Testing the harmonic approximation for a quadratic-plus-quartic potential in five dimensions

(a) A particle in five dimensions has H = −∇² + V with V = r⁴/4 + 9r² (ħ²/2m = 1). E₀ is its lowest energy. Let C be the estimate of E₀ from the harmonic approximation at the minimum of V. Prove or refute the claim E₀ ≥ C.
(b) E₀ is its lowest energy with angular momentum ℓ = 1. The rest is as in (a).
(c) E₀ is its lowest energy with angular momentum ℓ = 3. The rest is as in (a).

Bounds are rounded outwards (lower ones down, upper ones up). Gaps and percentages come from the rounded numbers as printed.

(a) The ground state has no node, so work among radial states. Here ∇²ψ = ψ″ + 4ψ′/r, with weight r⁴.

V is least at r = 0, where V ≈ 9r², a 5-dimensional oscillator. So C = 5·3 = 15.

For real W(r), integrating ‖ψ′ + Wψ‖² by parts gives H = A†A + U, with A = d/dr + W and U = V + div W − W², where div W = W′ + 4W/r (it is enough to treat ψ that vanish near r = 0). As A†A ≥ 0, E₀ ≥ inf U, and a number lies under U if the difference can be written with no negative term. With W = ar, U = r⁴/4 + (9 − a²)r² + 5a, and inf U is largest near a = 3.07. For W = 61r/20,
  div W = 61/4 and W² = 3721r²/400
  U = r⁴/4 − 121r²/400 + 61/4
  U − 545/36 = r⁴/4 − 121r²/400 + 1/9 = (1/4)(r² − 2/3)² + 37r²/1200 ≥ 0
so E₀ ≥ 545/36 > 15.1388. That exceeds C, so the claim is true here.

Upper bound. The mean energy of any trial state is at least E₀. The state ψ = e^(−ar²/2) has ⟨rⁿ⁺²⟩/⟨rⁿ⟩ = (n + 5)/(2a), and kinetic energy 5a/2. So ⟨H⟩ = 5a/2 + 35/(16a²) + 45/(2a), which has a minimum near a = 3.09, and a = 25/8 gives E₀ ≤ 125/16 + 28/125 + 36/5 = 30473/2000 = 15.2365.

So 15.1388 ≤ E₀ ≤ 15.2365, a gap of 0.64% of the zero-point energy. Numerically (uncertified) E₀ ≈ 15.23518. On the same scale the lower bound misses it by 0.63%, and the upper by 0.0087%. C = 15 lies below the numerical E₀ by 1.5% of that scale.

(b) Writing ψ = rYf(r), with Y a spherical harmonic, makes f a radial function in 7 dimensions, with ∇²f = f″ + 6f′/r and weight r⁶.

V is least at r = 0, where V ≈ 9r², a 7-dimensional oscillator. So C = 7·3 = 21.

For real W(r), integrating ‖f′ + Wf‖² by parts gives H = A†A + U, with A = d/dr + W and U = V + div W − W², where div W = W′ + 6W/r (it is enough to treat f that vanish near r = 0). With W = ar, U = r⁴/4 + (9 − a²)r² + 7a, and inf U is largest near a = 3.09. For W = 25r/8,
  div W = 175/8 and W² = 625r²/64
  U = r⁴/4 − 49r²/64 + 175/8
  U − 85/4 = r⁴/4 − 49r²/64 + 5/8 = (1/4)(r² − 49/32)² + 159/4096 ≥ 0
so E₀ ≥ 85/4 = 21.25. That exceeds C, so the claim is true here.

Upper bound. The state f = e^(−ar²/2) has ⟨rⁿ⁺²⟩/⟨rⁿ⟩ = (n + 7)/(2a), and kinetic energy 7a/2. So ⟨H⟩ = 7a/2 + 63/(16a²) + 63/(2a), which has a minimum near a = 3.12, and a = 25/8 gives E₀ ≤ 175/16 + 252/625 + 252/25 = 21.4207.

So 21.2500 ≤ E₀ ≤ 21.4207, a gap of 0.80% of the height above the bottom of the well. Numerically (uncertified) E₀ ≈ 21.41983. On the same scale the lower bound misses it by 0.79%, and the upper by 0.0041%. C = 21 lies below the numerical E₀ by 2.0% of that scale.

(c) Writing ψ = r³Yf(r), with Y a spherical harmonic, makes f a radial function in 11 dimensions, with ∇²f = f″ + 10f′/r and weight r¹⁰.

V is least at r = 0, where V ≈ 9r², an 11-dimensional oscillator. So C = 11·3 = 33.

For real W(r), integrating ‖f′ + Wf‖² by parts gives H = A†A + U, with A = d/dr + W and U = V + div W − W², where div W = W′ + 10W/r (it is enough to treat f that vanish near r = 0). With W = ar, U = r⁴/4 + (9 − a²)r² + 11a, and inf U is largest near a = 3.14. For W = 19r/6,
  div W = 209/6 and W² = 361r²/36
  U = r⁴/4 − 37r²/36 + 209/6
  U − 135/4 = r⁴/4 − 37r²/36 + 13/12 = (1/4)(r² − 37/18)² + 35/1296 ≥ 0
so E₀ ≥ 135/4 = 33.75. That exceeds C, so the claim is true here.

Upper bound. The state f = e^(−ar²/2) has ⟨rⁿ⁺²⟩/⟨rⁿ⟩ = (n + 11)/(2a), and kinetic energy 11a/2. So ⟨H⟩ = 11a/2 + 143/(16a²) + 99/(2a), which has a minimum near a = 3.17, and a = 19/6 gives E₀ ≤ 209/12 + 1287/1444 + 297/19 = 73513/2166 < 33.9396.

So 33.7500 ≤ E₀ ≤ 33.9396, a gap of 0.56% of the height above the bottom of the well. Numerically (uncertified) E₀ ≈ 33.93783. On the same scale the lower bound misses it by 0.55%, and the upper by 0.0052%. C = 33 lies below the numerical E₀ by 2.8% of that scale.